Gap of an XYZ ferromagnet at its factorizing field on the star lattice 3.12.12

Spins ½ sit on the star lattice 3.12.12 (each site has 2 triangle bonds and 1 linking bond). H sums a term h over the bonds: P + (1/2)Q on triangle bonds and (1/2)P + (1/2)Q on linking bonds, where P projects on 3|↑↑⟩ − 5|↓↓⟩ and Q on the singlet. Bound the least nonzero level Δ in the limit of large tori.

All bounds are rounded outwards (lower ones down, upper ones up). The percentage width comes from the printed bounds.

In Pauli matrices, h = 3/8 − (47/136)XX′ + (13/136)YY′ + (1/8)ZZ′ − (2/17)(Z + Z′) on triangle bonds and h = 1/4 − (4/17)XX′ − (1/68)YY′ − (1/17)(Z + Z′) on linking bonds. The two uniform products of |↑⟩ ± (√15/5)|↓⟩ have zero energy, and overlap by 1/4 per site.

Upper bounds. Call one ground state's spin 0 and the orthogonal spin 1. Then h on triangle bonds gives 01 the energy 47/68 and 11 the energy 2/17, with amplitude 13/68 for 01 ↔ 10 and −√15/17 for 01 ↔ 11; h on linking bonds gives 01 the energy 8/17 and 11 the energy 1/17, with amplitude −1/34 for 01 ↔ 10 and −√15/34 for 01 ↔ 11. Waves of a few flips become orthogonal to both ground states on large tori. One flip spread evenly over all sites costs 2 × 15/17 + 1 × 15/34 = 75/34. The normalized uniform waves of one flip, two on triangle bonds and two on linking bonds have the matrix [[75/34,−2√15/17,−√30/34], [−2√15/17,48/17,0], [−√30/34,0,48/17]], whose lowest level gives Δ ≤ 1.95. The best one-flip Bloch wave found gives Δ ≤ 1.64. Bloch waves of all configurations within 1, 2, 3, 4 moves of one flip (15, 41, 125, 389 per cell, 0.1 s) give 1.54, 1.29, 1.26, 1.25, and 5.7% of the best one's weight is on single flips. Allowing up to 5 moves gains nothing in the first 3 digits.

Lower bounds come from H² ≥ γH. In H², products of disjoint bonds are ≥ 0, and adjacent ones obey {h,h′} ≥ −c(h + h′), with c set by the worse parity sector of three spins:
linking then triangle, on ↑↑↑, ↓↓↑, ↓↑↓, ↑↓↓: h + h′ = [[27,−15,0,−30], [−15,42,−17,0], [0,−17,34,−17], [−30,0,−17,67]]/68, {h,h′} = [[324,−525,765,−780], [−525,850,−714,739], [765,−714,578,−1139], [−780,739,−1139,1700]]/4624, c = 0.1607 ≤ 0.161
triangle then triangle, on ↓↑↑, ↑↓↑, ↑↑↓, ↓↓↓: h + h′ = [[35,−17,0,−30], [−17,34,−17,0], [0,−17,35,−30], [−30,0,−30,100]]/68, {h,h′} = [[612,−595,1189,−2010], [−595,578,−595,1020], [1189,−595,612,−2010], [−2010,1020,−2010,5000]]/4624, c = 0.2424 ≤ 0.243
Also (1/2)h ≤ h² ≤ h on triangle bonds and h² = (1/2)h on linking bonds. So the weakest bonds, the triangle ones, are left with γ = 1/2 − 2 × 0.243 − 2 × 0.161 ≈ −0.31, which proves nothing.

Knabe's argument squares the star of bonds at each site, which counts each adjacent pair once and each h² twice. The star of 3 has gap ≥ 0.449 (a root of 18496x⁴ − 92480x³ + 154012x² − 96608x + 19949). Then the weakest bonds, the triangle ones, are left with γ = 0.449 + 0.449 − 1 ≈ −0.10, which proves nothing.
The triangles of bonds have gap 69/68. Square each instead, correct the count of h², and pay c for the adjacent pairs left over. Then the weakest bonds, the linking ones, are left with γ = 1/2 − 4 × 0.161 ≈ −0.14, which proves nothing.

A semidefinite program instead splits H² − γH, sharing out its nearby products and each P and Q among clusters so that every cluster's operator is ≥ 0:
clusters added | shapes so far | unknown weights | Δ ≥ | seconds
three connected sites | 2 | 6 | 0.297 | 0.02
a site with its neighbours and all their mutual bonds | 3 | 16 | 0.392 | 0.03
all connected sets of 4 | 5 | 28 | 0.392 | 0.06
all connected sets of 5 | 8 | 69 | 0.400 | 0.1
Without the products of disjoint bonds, the last row would give 0.388.

So 0.400 ≤ Δ ≤ 1.25, a width of 68% of the upper bound.